The critical coupling of a confined well in four dimensions

(a) A particle in four dimensions is kept in r < 1, with ψ = 0 at r = 1. It has H = p² − λv, with ħ = 1 and v = r. Enclose the coupling λ₁ above which it has a negative level.
(b) Enclose the coupling λ₁ above which it has a negative level with angular momentum ℓ = 2. The rest is as in (a).
(c) Enclose the coupling λ₁ above which it has a negative level with angular momentum ℓ = 3. The rest is as in (a).

Bounds are rounded outwards (lower ones down, upper ones up), and β is rounded up. Gaps and percentages come from the rounded numbers as printed.

(a) The lowest state f is radial. Here ∇²f = f″ + 3f′/r, with weight r³. The wall sets f(1) = 0. Let G invert f ↦ −∇²f; here Grⁿ = (1 − rⁿ⁺²)/((n + 2)(n + 4)). Then 1/λ₁ is the top eigenvalue of the positive Birman–Schwinger operator K = Gv. The trace of K is (Gv)(0) = 1/15, so λ₁ ≥ 15.

For f > 0 and g = Kf, −∇²g = vf, so Barta's inequality and the Rayleigh quotient of g give inf f/g ≤ λ₁ ≤ ∫vfg/∫vg². Integrals use ∫rⁿ = 1/(n + 4) with the weight.

With f = 1 − r², vf = r − r³ and g = (1/105)h, where h = 4 − 7r³ + 3r⁵.
  (4 + 4r + 4r² − 3r³ − 3r⁴)(f/g − 122/5) = 37/5 + 37r/5 − 488r²/5 + 366r³/5 + 366r⁴/5 = (r − 1/2)²(59/2 + 732r/5 + 366r²/5) + 1/40 + 3r/10 + r² ≥ 0
  ∫vfh = 4/5 − 4/7 − 7/8 + 1 − 1/4 = 29/280
  ∫vh² = 16/5 − 7 + 12/5 + 49/11 − 42/13 + 3/5 = 303/715
So λ₁ ≥ 122/5 = 24.4 and λ₁ ≤ 105·(29/280)/(303/715) = 20735/808 < 25.6622.

With f = 4 − 7r³ + 3r⁵, vf = 4r − 7r⁴ + 3r⁶ and g = (1/240)h, where h = 38 − 64r³ + 35r⁶ − 9r⁸.
  (38 + 38r + 38r² − 26r³ − 26r⁴ − 26r⁵ + 9r⁶ + 9r⁷)(f/g − 757/30) = 17/15 + 17r/15 + 17r²/15 − 959r³/15 − 959r⁴/15 + 9841r⁵/15 − 2271r⁶/10 − 2271r⁷/10 = r(r − 1/3)²[r(1 − r)(5299/30 + 3028r/5 + 2271r²/10) + 1312r/15 + 17407/270] + (11963/810)(r − 1/4)² + 545/2592 + 6583r/4860 ≥ 0
  ∫vfh = 152/5 − 261/4 + 57/5 + 588/11 − 228/13 − 35/2 + 21/2 − 3/2 = 11343/2860
  ∫vh² = 1444/5 − 608 + 6756/11 − 684/13 − 320 + 72 + 1225/17 − 630/19 + 27/7 = 60016032/1616615
So λ₁ ≥ 757/30 > 25.2333 and λ₁ ≤ 240·(11343/2860)/(60016032/1616615) < 25.6397.

By the trace, K's other eigenvalues are at most 1/15 − 1667112/42744205 ≤ 0.028 = β. This f has ∫vf² = 16/5 − 7 + 12/5 + 49/11 − 42/13 + 3/5 = 303/715, and Temple's inequality for K gives λ₁ ≥ (∫vfg − β∫vf²)/(∫vg² − β∫vfg) = (3781/228800 − 0.028·(303/715))/(208389/323323000 − 0.028·(3781/228800)) > 25.6286.

So 25.6286 ≤ λ₁ ≤ 25.6397, a gap of 0.043% of λ₁ itself. Numerically (uncertified) λ₁ ≈ 25.63818. On the same scale the lower bounds 15.0000, 24.4000, 25.2333 and 25.6286 miss it by 41%, 4.8%, 1.6% and 0.037%, and the upper bounds 25.6622 and 25.6397 by 0.094% and 0.0059%.

(b) Writing ψ = r²Yf(r), with Y a spherical harmonic, makes f a radial function in 8 dimensions, with ∇²f = f″ + 7f′/r and weight r⁷. Let G invert f ↦ −∇²f; here Grⁿ = (1 − rⁿ⁺²)/((n + 2)(n + 8)). The trace of K is (Gv)(0) = 1/27, so λ₁ ≥ 27.

Integrals use ∫rⁿ = 1/(n + 8) with the weight.

With f = 1 − r², vf = r − r³ and g = (1/1485)h, where h = 28 − 55r³ + 27r⁵.
  (28 + 28r + 28r² − 27r³ − 27r⁴)(f/g − 50) = 85 + 85r − 1400r² + 1350r³ + 1350r⁴ = r(r − 2/5)²(2430 + 1350r) + 328(r − 1/2)² + 3 + 121r/5 ≥ 0
  ∫vfh = 28/9 − 28/11 − 55/12 + 41/7 − 27/16 = 1685/11088
  ∫vh² = 784/9 − 770/3 + 108 + 605/3 − 2970/17 + 729/19 = 10970/2907
So λ₁ ≥ 50 and λ₁ ≤ 1485·(1685/11088)/(10970/2907) < 59.81.

So 50.00 ≤ λ₁ ≤ 59.81, a gap of 17% of λ₁ itself. Numerically (uncertified) λ₁ ≈ 59.343. On the same scale the lower bounds 27.00 and 50.00 miss it by 55% and 16%, and the upper by 0.79%.

(c) Writing ψ = r³Yf(r), with Y a spherical harmonic, makes f a radial function in 10 dimensions, with ∇²f = f″ + 9f′/r and weight r⁹. Let G invert f ↦ −∇²f; here Grⁿ = (1 − rⁿ⁺²)/((n + 2)(n + 10)). The trace of K is (Gv)(0) = 1/33, so λ₁ ≥ 33.

Integrals use ∫rⁿ = 1/(n + 10) with the weight.

With f = 1 − r², vf = r − r³ and g = (1/2145)h, where h = 32 − 65r³ + 33r⁵.
  (32 + 32r + 32r² − 33r³ − 33r⁴)(f/g − 255/4) = 105 + 105r − 2040r² + 8415r³/4 + 8415r⁴/4 = (r − 2/5)²(3264/5 + 15147r/4 + 8415r²/4) + 69/125 + 534r/25 ≥ 0
  ∫vfh = 32/11 − 32/13 − 65/14 + 49/8 − 11/6 = 2315/24024
  ∫vh² = 1024/11 − 2080/7 + 132 + 4225/17 − 4290/19 + 363/7 = 63300/24871
So λ₁ ≥ 255/4 > 63.7 and λ₁ ≤ 2145·(2315/24024)/(63300/24871) < 81.3.

So 63.7 ≤ λ₁ ≤ 81.3, a gap of 22% of λ₁ itself. Numerically (uncertified) λ₁ ≈ 80.20. On the same scale the lower bounds 33.0 and 63.7 miss it by 59% and 21%, and the upper by 1.4%.